Bottom of the lowest band, from local energies, in a body-centred tetragonal lattice with space group I4/mcm

A particle in the infinite continuum has H = −∇² + V, where

V = 12 C₁
C₁ = sin 2x sin y cos z − sin x sin 2y cos z

The coordinates are the phases bᵢ·r of the conventional cell's reciprocal basis, so ∇² = ∂x² + ∂y² + 0.25∂z², with energies in units of ħ²b₁²/2m. Reciprocal vectors G = (h, j, l) have integer entries with h + j + l even, and |G|² = h² + j² + 0.25l². Bound the least energy E₀, which is measured from V's mean.

Bounds are rounded outwards (lower ones down, upper ones up). Percentages come from the printed numbers.

Term by term V ≥ −(12×2) = −24, and subdividing the cell proves V ≥ v = −18.5. To improve on E₀ ≥ −18.5, write H = (∇ + ∇S)†·(∇ + ∇S) + ε, with S real and periodic. Here ε = V + ∇²S − |∇S|² is the local energy of exp(−S). The first term is nonnegative and annihilates exp(−S), so min ε ≤ E₀ ≤ max ε (Barta).

Build S from C₁. Each symmetrized wave C below has −∇²C = tC, so its coefficient in ∇Cᵢ·∇Cⱼ is that in CᵢCⱼ times (tᵢ + tⱼ − t)/2.

wave | t | size at most
C₁ | 5.25 | 2
C₂ = cos 2z | 1 | 1
C₃ = cos x cos y | 2 | 1
C₄ = cos x cos y cos 2z | 3 | 1
C₅ = cos 2x + cos 2y | 4 | 2
C₆ = cos 2x cos 2z + cos 2y cos 2z | 5 | 2
C₇ = cos 3x cos y + cos x cos 3y | 10 | 2
C₈ = cos 3x cos y cos 2z + cos x cos 3y cos 2z | 11 | 2
C₉ = cos 4x + cos 4y | 16 | 2
C₁₀ = cos 4x cos 2z + cos 4y cos 2z | 17 | 2
C₁₁ = cos 3x cos 3y | 18 | 1
C₁₂ = cos 3x cos 3y cos 2z | 19 | 1
C₁₃ = cos 4x cos 2y + cos 2x cos 4y | 20 | 2
C₁₄ = cos 4x cos 2y cos 2z + cos 2x cos 4y cos 2z | 21 | 2

C₁² = 1/4 + (1/4) C₂ − (1/4) C₃ − (1/4) C₄ − (1/8) C₅ − (1/8) C₆ + (1/4) C₇ + (1/4) C₈ − (1/8) C₉ − (1/8) C₁₀ − (1/4) C₁₁ − (1/4) C₁₂ + (1/8) C₁₃ + (1/8) C₁₄, so |∇C₁|² = 21/16 + (19/16) C₂ − (17/16) C₃ − (15/16) C₄ − (13/32) C₅ − (11/32) C₆ + (1/16) C₇ − (1/16) C₈ + (11/32) C₉ + (13/32) C₁₀ + (15/16) C₁₁ + (17/16) C₁₂ − (19/32) C₁₃ − (21/32) C₁₄

For S = s₁C₁, ε has mean −1.3125 s₁², and its terms include C₁ times 12 − 5.25 s₁.

The coefficient 16/7 would make ∇²S cancel V. Tuned for a term-by-term estimate, S = 0.43 C₁ gives
ε = −0.24268125 + 9.7425 C₁ − 0.21956875 C₂ + 0.19645625 C₃ + 0.17334375 C₄ + 0.075115625 C₅ + 0.063559375 C₆ − 0.01155625 C₇ + 0.01155625 C₈ − 0.063559375 C₉ − 0.075115625 C₁₀ − 0.17334375 C₁₁ − 0.19645625 C₁₂ + 0.109784375 C₁₃ + 0.121340625 C₁₄.
The waves add up to at most 21.508 in size, so E₀ ≥ −21.76, which is no better than v.

Tuned for the true minimum, S = 0.94 C₁ gives
ε = −1.159725 + 7.065 C₁ − 1.049275 C₂ + 0.938825 C₃ + 0.828375 C₄ + 0.3589625 C₅ + 0.3037375 C₆ − 0.055225 C₇ + 0.055225 C₈ − 0.3037375 C₉ − 0.3589625 C₁₀ − 0.828375 C₁₁ − 0.938825 C₁₂ + 0.5246375 C₁₃ + 0.5798625 C₁₄.
Subdivision proves −11.17 ≤ ε ≤ 10.9 everywhere.

Since min ε is concave in S, it can be maximized numerically, and then proved by subdivision. The listed waves join S in order of their terms' sizes in the last ε above. The shortfall is measured from the upper end of −8.341 ≤ E₀ ≤ −8.340, which Ritz's method and a Schur complement give in 625 fully symmetric functions (the ground state is positive, so it has that symmetry).

waves in S | rounded coefficient of C₁ | E₀ ≥ | relative shortfall | time
C₁ | 0.94 | −11.17 | 34% | 0.1 s
+ C₂, C₁₄ | 1.2 | −9.47 | 14% | 4.8 s
+ C₃, C₁₂, C₁₃ | 1.2 | −9.27 | 11% | 0.7 s
+ C₄, C₅, C₆, C₇, C₈, C₉, C₁₀, C₁₁ | 1.3 | −8.91 | 6.8% | 0.9 s

The dual of the first row minimizes the energy over densities subject only to the uncertainty relation ⟨−∇²⟩ ≥ (441/64) ⟨C₁⟩²/⟨21/16 + (19/16) C₂ − (17/16) C₃ − (15/16) C₄ − (13/32) C₅ − (11/32) C₆ + (1/16) C₇ − (1/16) C₈ + (11/32) C₉ + (13/32) C₁₀ + (15/16) C₁₁ + (17/16) C₁₂ − (19/32) C₁₃ − (21/32) C₁₄⟩. These means are uncertified:

mean of | relaxed density | ground state
C₁ | −1.2 | −1.1
−∇² | 2.9 | 4.5

Second-order perturbation theory gives −12²×(1/4)/5.25 ≈ −6.857, which is provably too high, by about 18% of |E₀|.